Particular solutions in a convex quadrilateral

The vertices are A(0, 0), B(6, 1), C(5, 4) and D(4, 4), anticlockwise. Enclose the lowest eigenvalues of the continuum −∇² with hard walls.

Bounds are rounded outwards (lower ones down, upper ones up), and the relative error ε is rounded up.

In polar coordinates about a corner, with θ = 0 on the next side and continuous across the polygon, write [ν] = J_ν(1.45r) sin νθ. If ν is a multiple of 180°/angle, this vanishes on both adjacent sides. The sum u of the terms below solves −∇²u = 1.45²u exactly, and is fitted to be small on the walls. Every fit starts from an accurate finite-element estimate of the level.

corner | angle | terms | r, θ at (4, 2) | value there
A | 35.54° | 0.54[5.065] | 4.472, 17.1° | 0.201
B | 81.03° | 0.86[2.221] − 0.16[4.443] | 2.236, 45.0° | 0.406
C | 108.43° | −0.11[1.660] + 0.2[3.320] − 1[4.980] − 0.25[6.640] | 2.236, 63.4° | −0.037
D | 135° | 0.56[4/3] + 0.63[8/3] − 0.9[4] − 0.09[16/3] | 2.000, 45.0° | 0.428

side | u at its midpoint, corner by corner | proved bound on its size along the side
AB | 0.2968 − 0.3019 = −0.0051 | 0.019
BC | 0.011 − 0.008 = 0.003 | 0.030
CD | 0.005 + 0.018 = 0.023 | 0.030
DA | −0.055 + 0.040 = −0.015 | 0.025

On the disc of radius 1.3 about (4, 2), the angular mean of u is 0.998 J₀(1.45r), whose square integrates to 0.998²π×1.3²(J₀² + J₁²), with J₀ = 0.291 and J₁ = 0.581 at the rim. So ‖u‖ ≥ 1.49. Then ε = (wall maximum)√area/‖u‖ ≤ 0.030√11.5/1.49 ≤ 0.069, and Moler–Payne puts a level between 1.45²/(1 ± ε), in [1.96, 2.26]. It is λ₁, since finite elements prove λ₂ ≥ 4.10. Longer sums, with the wavenumber refitted, give:

terms | relative error ε | lower | upper | time
16 | 0.035 | 2.03 | 2.19 | 0.2 s
24 | 0.012 | 2.085 | 2.136 | 0.2 s
32 | 0.0019 | 2.1058 | 2.1140 | 0.3 s
40 | 0.00014 | 2.10960 | 2.11020 | 0.3 s
48 | 1.7×10⁻⁵ | 2.109868 | 2.109941 | 0.5 s

With one corner left out and all 32 terms placed at the others, ε is 0.015 without D (ν = 4/3), 0.0071 without C (ν = 1.660), 0.0046 without A (ν = 5.065) and 0.0026 without B (ν = 2.221).

Higher levels are enclosed in the same way, and numbered by finite-element bounds on their neighbours.

level | the one before ≤ | the next ≥ | ε, 48 terms | enclosure
2 | 2.11 | 5.67 | 7.8×10⁻⁵ | 4.14801 to 4.14867
3 | 4.15 | 6.61 | 0.00037 | 5.7413 to 5.7457
4 | 5.75 | 9.01 | 0.00023 | 6.7144 to 6.7176